A ring of 26 squares around 2/5 of a flux quantum

· · A B C D E F ·
G H I ○ ○ ○ ○ J ·
K L M N O ○ P Q ·
R S T U V W X Y Z

A flux f = 2/5 threads the hole ○, and the lettered unit squares are field-free, with Neumann walls. Bound the lowest eigenvalue λ₁ of the continuum magnetic Laplacian.

Bounds, including those on the difference between two levels, are rounded outwards (lower ones down, upper ones up). Gaps and that difference come from the printed bounds.

For an upper bound, let ψ have constant modulus, and let its phase change only across the strips from the hole to the outside: B, C, D, E, J and W of length 1; NU, OV, PQ and PX of length 2; GHI of length 3; KLMNO of length 5. They cross at right angles in N, O and P, and add like resistors, to Σ1/length = 128/15, so λ₁ ≤ (4π/5)²/(26×128/15) ≤ 0.0285.

From below, split ψ into its means on the squares and a remainder, which costs at least π². That gives 1/λ₁ ≤ 1/a + 1/π², where a is the lowest level of the squares' graph Laplacian, with the phase 4π/5 on VW. Less 0.0164, that matrix has these Gaussian pivots:

square | neighbours | diagonal | pivot
A | B I | 1.9836 | 1.984
B | A C | 1.9836 | 1.479
C | B D | 1.9836 | 1.308
D | C E | 1.9836 | 1.219
E | D F | 1.9836 | 1.163
F | E J | 1.9836 | 1.124
G | H K | 1.9836 | 1.984
H | G I L | 2.9836 | 2.479
I | A H M | 2.9836 | 1.691
J | F Q | 1.9836 | 1.078
K | G L R | 2.9836 | 2.352
L | H K M S | 3.9836 | 2.816
M | I L N T | 3.9836 | 2.770
N | M O U | 2.9836 | 2.623
O | N V | 1.9836 | 1.602
P | Q X | 1.9836 | 1.984
Q | J P Y | 2.9836 | 1.546
R | K S | 1.9836 | 1.419
S | L R T | 2.9836 | 1.438
T | M S U | 2.9836 | 1.356
U | N T V | 2.9836 | 1.273
V | O U W | 2.9836 | 0.839
W | V X | 1.9836 | 0.791
X | P W Y | 2.9836 | 1.171
Y | Q X Z | 2.9836 | 1.017
Z | Y | 0.9836 | 0.00027

All 26 are positive, so a > 0.0164 and λ₁ ≥ 0.0163. On Crouzeix–Raviart triangles of diameter h:

h | edges | Liu's bound | linear Ritz | gap/Ritz | time
1 | 175 | 0.0177 | 0.0209 | 15% | 30 ms
1/2 | 662 | 0.0185 | 0.0198 | 6.6% | 60 ms
1/4 | 2572 | 0.01886 | 0.01937 | 2.6% | 0.1 s
1/8 | 10136 | 0.01900 | 0.01921 | 1.1% | 0.5 s

Given Liu's bound on a higher level, Lehmann–Goerisch with quartic elements encloses two.

f | graph bound | given | λ₁ | λ₂ | strips' bound
1/12 | 0.000808 | λ₃ ≥ 0.207 | 0.0009454 to 0.0009455 | 0.09928 to 0.09930 | 5π²/39936 ≤ 0.00124
1/6 | 0.00319 | λ₃ ≥ 0.217 | 0.003742 to 0.003743 | 0.09021 to 0.09023 | 5π²/9984 ≤ 0.00495
1/4 | 0.00706 | λ₃ ≥ 0.23 | 0.008250 to 0.008252 | 0.07850 to 0.07852 | 15π²/13312 ≤ 0.0112
1/3 | 0.0120 | λ₃ ≥ 0.242 | 0.01410 to 0.01411 | 0.06649 to 0.06651 | 5π²/2496 ≤ 0.0198
2/5 | 0.0163 | λ₃ ≥ 0.249 | 0.01910 to 0.01911 | 0.05807 to 0.05809 | 3π²/1040 ≤ 0.0285
5/12 | 0.0172 | λ₃ ≥ 0.25 | 0.02024 to 0.02025 | 0.05632 to 0.05634 | 125π²/39936 ≤ 0.0309
1/2 | 0.0200 | λ₃ ≥ 0.253 | 0.02343 to 0.02344 | 0.05174 to 0.05175 | 15π²/3328 ≤ 0.0445

At f = 1/2 they avoid crossing by 0.0283 to 0.0284, and the lower quartic state has these probabilities, in percent and uncertified:

   ·    ·  3.8  2.5  1.1  0.3 <0.1  0.2    ·
 6.2  5.7  5.0    ○    ○    ○    ○  0.9    ·
 6.3  6.1  5.8  5.6  5.3    ○  2.4  1.9    ·
 6.4  6.3  6.0  5.6  5.0  3.9  2.9  2.4  2.4